Second-order bounds on the quadrupole moment Θ_xx of cis-HGeOH

HGeOH is a chain H–Ge–O–H′ with dihedral angle τ (0° is cis), with z pointing from Ge to O and H in the yz plane on the +y side. It has Ge–H = 1.63 Å, Ge–O = 1.80 Å, O–H′ = 0.97 Å, ∠HGeO = 96°, ∠H′OGe = 115° and τ = 0°. Ĥ is the Coulomb Hamiltonian of 8 electrons (34 more are frozen) in 7 orbitals: 14a′² 5a″² 15a′² 16a′² of Hartree–Fock (RHF) in cc-pVDZ, and the span of their 3 most occupied MP2 natural virtuals. Its rounded integrals define a finite-basis problem, not the continuum one. Energies are in Eh, with totals counted from E(RHF) = −2151.354 Eh. The Fock levels are 14a′ −0.612 (50% on O), 5a″ −0.494 (92% on O), 15a′ −0.478 (59% on O), 16a′ −0.345 (72% on Ge), 17a′ 0.327 (70% on Ge), 6a″ 0.417 and 18a′ 0.726. Percentages are uncertified weights of orbitals on atoms and, below, of vectors in excitations i → a of the RHF determinant (only the largest are listed).

ψ is the lowest of 260 ¹A′ states (in Cs), and A is the quadrupole moment Θ_xx, ½Σq(3x² − r²) over all charges q, about the centre of nuclear charge (in ea₀²). Operators are projected on these states. Enclose ⟨A⟩ in ψ with a width quadratic in the error of the trial states φ: configuration interaction truncated by excitation rank. A sharp floor under the second level may be used. Bounds are rounded outwards. Widths are taken from the printed bounds; other table entries, intermediate steps and diagnostics use unrounded values.

As exceptions, shares of the width and ratios quoted in the text come from the printed numbers. The bound s on the sine of φ's angle to ψ is rounded up.

The one-electron matrix of A has the rounded eigenvalues −1.39, 1.64, 1.84, 2.7, 2.95, 4.29, 5.13, and the nuclei and frozen electrons add −21.36. Filling the unrounded ones from either end with 4 pairs gives A₋ = −11.8 ≤ A ≤ A₊ = 8.8. The second ¹A′ level (94% 16a′ → 17a′), rounded down, is β = 0.395. A verified Cholesky factorization of Ĥ − β plus a rank-one term proves that only ψ lies below it (this step needs the whole matrix, and is not timed below). Let E and a be the means in φ, r = (Ĥ − E)φ, σ = ‖r‖ and f = (A − a)φ. By Temple and Eckart, the sine of φ's angle to ψ is at most s = σ/√(σ² + (β − E)²).

For x ⊥ φ, subtracting [Ĥ, |x⟩⟨φ| − |φ⟩⟨x|] from A leaves ⟨A⟩ unchanged since ψ is an eigenstate (the hypervirial theorem). In φ, the mean becomes a′ = a − 2⟨r, x⟩ and the spread ρ = ‖f − Kx‖, where K is Ĥ − E projected off φ. Splitting ψ along and across φ then puts ⟨A⟩ between a′ ∓ 2sρ + s²(A∓ − a′ ∓ 2σ‖x‖), and solving Kx ≈ f removes the term linear in s.

CISDTQ has E = −0.0519 and σ = 0.01056, so s = 0.01056/√(0.01056² + 0.4469²) ≈ 0.0237. It has a = 2.7230, ‖f‖ = 3.194 and ⟨r, f⟩ = −0.000227. On f, K has mean 0.71118 and root mean square 0.75116, so the best multiple is x = (0.71118/0.75116²) f = 1.26 f, with ρ = 3.194×√(1 − (0.71118/0.75116)²) ≈ 1.03. With x minimizing ρ among m vectors f, Kf, …:
m | ms | ρ | ‖x‖ | a′ | 2sρ | lower | upper
0 | – | 3.19 | 0 | 2.7230 | 0.151 | 2.56 | 2.88
1 | 0.6 | 1.03 | 4.03 | 2.7236 | 0.0486 | 2.66 | 2.78
2 | 2 | 0.539 | 4.65 | 2.7223 | 0.0255 | 2.688 | 2.752
4 | 4 | 0.172 | 5.00 | 2.7233 | 0.00813 | 2.706 | 2.735
8 | 5 | 0.0159 | 5.08 | 2.7231 | 0.000750 | 2.714 | 2.728
16 | 7 | 5.32×10⁻⁵ | 5.08 | 2.7231 | 2.51×10⁻⁶ | 2.714 | 2.727

At m = 8 the bounds are 2.7231 − 0.000750 − 0.000558×(14.52 + 0.11) and 2.7231 + 0.000750 + 0.000558×(6.08 + 0.11). The two terms in ρ are then 11% of the width, against 94% at m = 0. The last x is 46% 5a″ → 6a″, 29% 16a′ → 17a′ and 8.3% 15a′ → 18a′, and its largest contributions to a′ − a are 0.00013 (14a′ 5a″² 15a′² → 17a′ 6a″² 18a′²), −9.7×10⁻⁵ (5a″² 15a′² 16a′ → 17a′ 6a″² 18a′²) and −8.2×10⁻⁵ (14a′ 5a″² 15a′ 16a′ → 17a′ 6a″² 18a′²).

Diagonalization gives 2.7231, from which these errors are counted. Each row uses the first m within 15% of its best width, and the last column divides its width by 0.264, the distance from RHF's 2.987 to the uncertified true 2.723 (A₋ or A₊ marks a bound no better than that):
φ | dimension | σ | s | error of a | of the last a′ | width at m = 0 | m used | lower | upper | relative width
RHF | 1 | 0.297 | 0.601 | 0.26 | 0.050 | 16 | 4 | −5 | 7 | 45
CISD | 51 | 0.0739 | 0.164 | −0.0043 | 0.0033 | 2.8 | 8 | 2.31 | 2.92 | 2.3
CISDT | 134 | 0.0552 | 0.123 | 0.013 | 0.0018 | 2.0 | 8 | 2.49 | 2.83 | 1.3
CISDTQ | 222 | 0.0106 | 0.0237 | −6.9×10⁻⁵ | 4.5×10⁻⁵ | 0.32 | 8 | 2.714 | 2.728 | 0.053
CISDTQ5 | 253 | 0.00398 | 0.00891 | 7.8×10⁻⁵ | 7.5×10⁻⁶ | 0.13 | 16 | 2.7219 | 2.7236 | 0.0064

From CISD to CISDTQ5, s falls 18-fold, the plain width 22-fold and the corrected one 360-fold. The RHF value, 2.98688, is first excluded by CISD, and CISDTQ5 proves that correlation in this space lowers ⟨A⟩ by 0.2632 to 0.2650 ea₀². ⟨A⟩ is positive, as CISD is the first to prove. Of the uncertified shift, −0.264, changes of occupation (chiefly 5a″ −0.025, 15a′ −0.020, 17a′ +0.020, 6a″ +0.026 and 18a′ +0.021) supply −0.097. The other −0.167 is off-diagonal, A_pq times the density matrix, with its largest terms from 5a″–6a″ (2×1.64×(−0.0329) ≈ −0.11), 14a′–18a′ (2×0.885×(−0.0145) ≈ −0.026) and 16a′–17a′ (2×0.968×(−0.00841) ≈ −0.016).

Changing Ge–O from 1.80 Å, with new orbitals, CISDTQ5 gives:
Ge–O | RHF | range | s | m | ρ | a′ | lower | upper
1.60 Å | 2.81 | [−10.9, 9.6] | 0.0082 | 16 | 8.7×10⁻⁵ | 2.5764 | 2.5755 | 2.5770
2.10 Å | 3.47 | [−11.3, 12] | 0.020 | 8 | 0.011 | 3.205 | 3.198 | 3.209
2.40 Å | 4.11 | [−13.6, 17.2] | 0.030 | 8 | 0.012 | 3.765 | 3.749 | 3.778
2.90 Å | 5.3 | [−15.9, 26.4] | 0.052 | 8 | 0.071 | 4.31 | 4.24 | 4.38

So ⟨A⟩ rises at each step from 1.60 Å to 2.90 Å.